Freezing one spin at a time: a lower bound for an 11-site piece of the triangular lattice in the Hubbard model

The sites, with one orbital each, lie on a triangular grid:

 1       2
   3   4   5
 6   7   8   9  10
              11

The 17 nearest-neighbour bonds are 3–4–5, 6–7–8–9–10–11, 1–3, 2–4, 2–5, 3–6, 3–7, 4–7, 4–8, 5–8, 5–9 and 9–11. The Hamiltonian is H = −Σ tᵢⱼhᵢⱼ + U Σ nᵢ↑nᵢ↓, where hᵢⱼ = Σσ (c†ᵢσ cⱼσ + h.c.) hops along a bond. The hopping tᵢⱼ is 0.3 on 1–3, and 1 on the other bonds, with U = 2.

We bound E₀, the lowest energy of this finite lattice model with 12 electrons, from below using only 11×11 matrices.

Bounds are rounded outwards (lower ones down, upper ones up), unless marked “about”. Gaps and percentages come from the printed numbers.

The one-electron levels are −3.623, −2.235, −1.466, −0.338, −0.023, 0.375, 0.903, 1, 1.594, 1.776 and 2.037, so 12 free electrons close a shell below a gap of 0.528. Minimizing the one-body part and the interaction separately gives about −12.62. From above, the best determinant found, which breaks spin symmetry with |n↑ − n↓| up to 0.77, gives −7.787 and a Lanczos vector of spin 0 over 213,444 determinants gives E₀ ≤ −8.427, a correlation energy of 0.640.

Every multiplet has a state with six electrons of each spin. Write H = H↑ + H↓, where H↑ has the up spins' one-body terms and half of the interaction. The down electrons don't move in H↑ (a Falicov–Kimball model), so its minimum is found by freezing them on six sites, raising those by 1, and filling the lowest six levels. H↓ has the same minimum. There are 462 patterns, in 336 symmetry classes, and all were bounded in interval arithmetic in 0.01 s. These are the lowest eight and the highest two. A bond is cut if just one of its ends holds a frozen electron.

frozen on | equivalent patterns | bonds cut | moving electrons there | energy ≥
{3, 5, 7, 9, 10, 11} | 1 | 10 | 2.17 | −4.9209
{4, 5, 7, 9, 10, 11} | 1 | 9 | 2.04 | −4.9020
{3, 4, 5, 7, 9, 10} | 2 | 11 | 2.15 | −4.8954
{3, 5, 7, 8, 9, 10} | 2 | 10 | 2.15 | −4.8801
{3, 4, 5, 7, 8, 10} | 2 | 9 | 2.09 | −4.8782
{3, 4, 7, 9, 10, 11} | 1 | 9 | 2.26 | −4.8698
{3, 4, 5, 7, 10, 11} | 1 | 11 | 2.24 | −4.8659
{3, 7, 8, 9, 10, 11} | 1 | 8 | 2.22 | −4.8633
{1, 2, 6, 7, 8, 9} | 1 | 11 | not unique | −3.8636
{1, 2, 3, 6, 8, 9} | 1 | 11 | not unique | −3.8627

With {3, 5, 7, 9, 10, 11} frozen, the filled levels are −3.186, −1.437, −0.911, −0.114, 0 and 0.726, and the next is 1.610. Before rounding, the filled levels add up to the table's first energy, so E₀ ≥ 2×(−4.9209) = −9.8418. That closes 66% of the distance from −12.62 to the upper bound and leaves 221% of the correlation energy.

Nothing yet makes the frozen and the moving electrons share one density, as the two spins do at Sᶻ = 0 in any multiplet. Adding Σ wᵢ(nᵢ↑ − nᵢ↓) to H↑ and subtracting it from H↓ leaves H unchanged, and keeps the halves mirror images. A moving electron now pays wᵢ and a frozen one −wᵢ. The table gives mean densities per spin and site for the pattern above, each rounded on its own, and tuned values of w, with w₁ = 0.

equivalent sites | frozen | moving | trial state | w
1 | 0 | 0.99 | 0.65 | 0
2 | 0 | 0.73 | 0.58 | −0.29
3 | 1 | 0.34 | 0.54 | −0.29
4 | 0 | 0.64 | 0.54 | −0.36
5 | 1 | 0.35 | 0.52 | −0.36
6 | 0 | 0.82 | 0.65 | −0.18
7 | 1 | 0.30 | 0.51 | −0.41
8 | 0 | 0.66 | 0.56 | −0.32
9 | 1 | 0.39 | 0.53 | −0.38
10, 11 | 1 | 0.39 | 0.46 | −0.34

lowest patterns now | bonds cut | filled levels' sum ≥ | Σw over the pattern | energy ≥
{1, 2, 3, 6, 7, 9} | 9 | −5.9657 | −1.55 | −4.4157
{1, 4, 8, 9, 10, 11} | 8 | −6.1532 | −1.74 | −4.4132
{2, 3, 6, 7, 9, 10} | 10 | −6.3018 | −1.89 | −4.4118
{2, 3, 6, 7, 10, 11} | 8 | −6.2617 | −1.85 | −4.4117
{1, 4, 5, 6, 8, 9} | 10 | −6.0115 | −1.6 | −4.4115
{2, 3, 7, 9, 10, 11} | 10 | −6.4607 | −2.05 | −4.4107

So E₀ ≥ 2×(−4.4157) = −8.8314, and the gap shrinks by 71%, to 63% of the correlation energy. For other U and electron numbers N the same steps give:

U | N | a lowest pattern at w = 0 | bonds cut | E₀ ≥ | with tuned w | E₀ ≤ (determinant)
−4 | 12 | {1, 2, 3, 6, 8, 10} | 11 | −32.239 | −31.909 | −30.084
0.5 | 12 | {3, 5, 7, 9, 10, 11} | 10 | −13.336 | −12.911 | −12.855
4 | 12 | {4, 5, 7, 9, 10, 11} | 9 | −6.142 | −5.150 | −2.876
8 | 12 | {3, 4, 5, 7, 8, 10} | 9 | −0.427 | 0.509 | 3.218
16 | 12 | {3, 4, 5, 7, 8, 9} | 7 | 8.557 | 9.603 | 12.050
2 | 6 | {1, 2, 8} | 7 | −13.934 | −13.191 | −12.821
2 | 8 | {1, 4, 6, 10} | 10 | −13.663 | −13.240 | −12.689
2 | 10 | {4, 5, 6, 7, 10} | 11 | −12.360 | −11.792 | −10.994
2 | 14 | {2, 3, 4, 5, 7, 8, 9} | 5 | −5.969 | −4.819 | −3.915
2 | 16 | {2, 3, 4, 5, 6, 7, 8, 9} | 3 | −0.623 | 0.621 | 1.234
2 | 18 | {2, 3, 4, 5, 6, 7, 8, 9, 10} | 3 | 6.405 | 6.821 | 7.245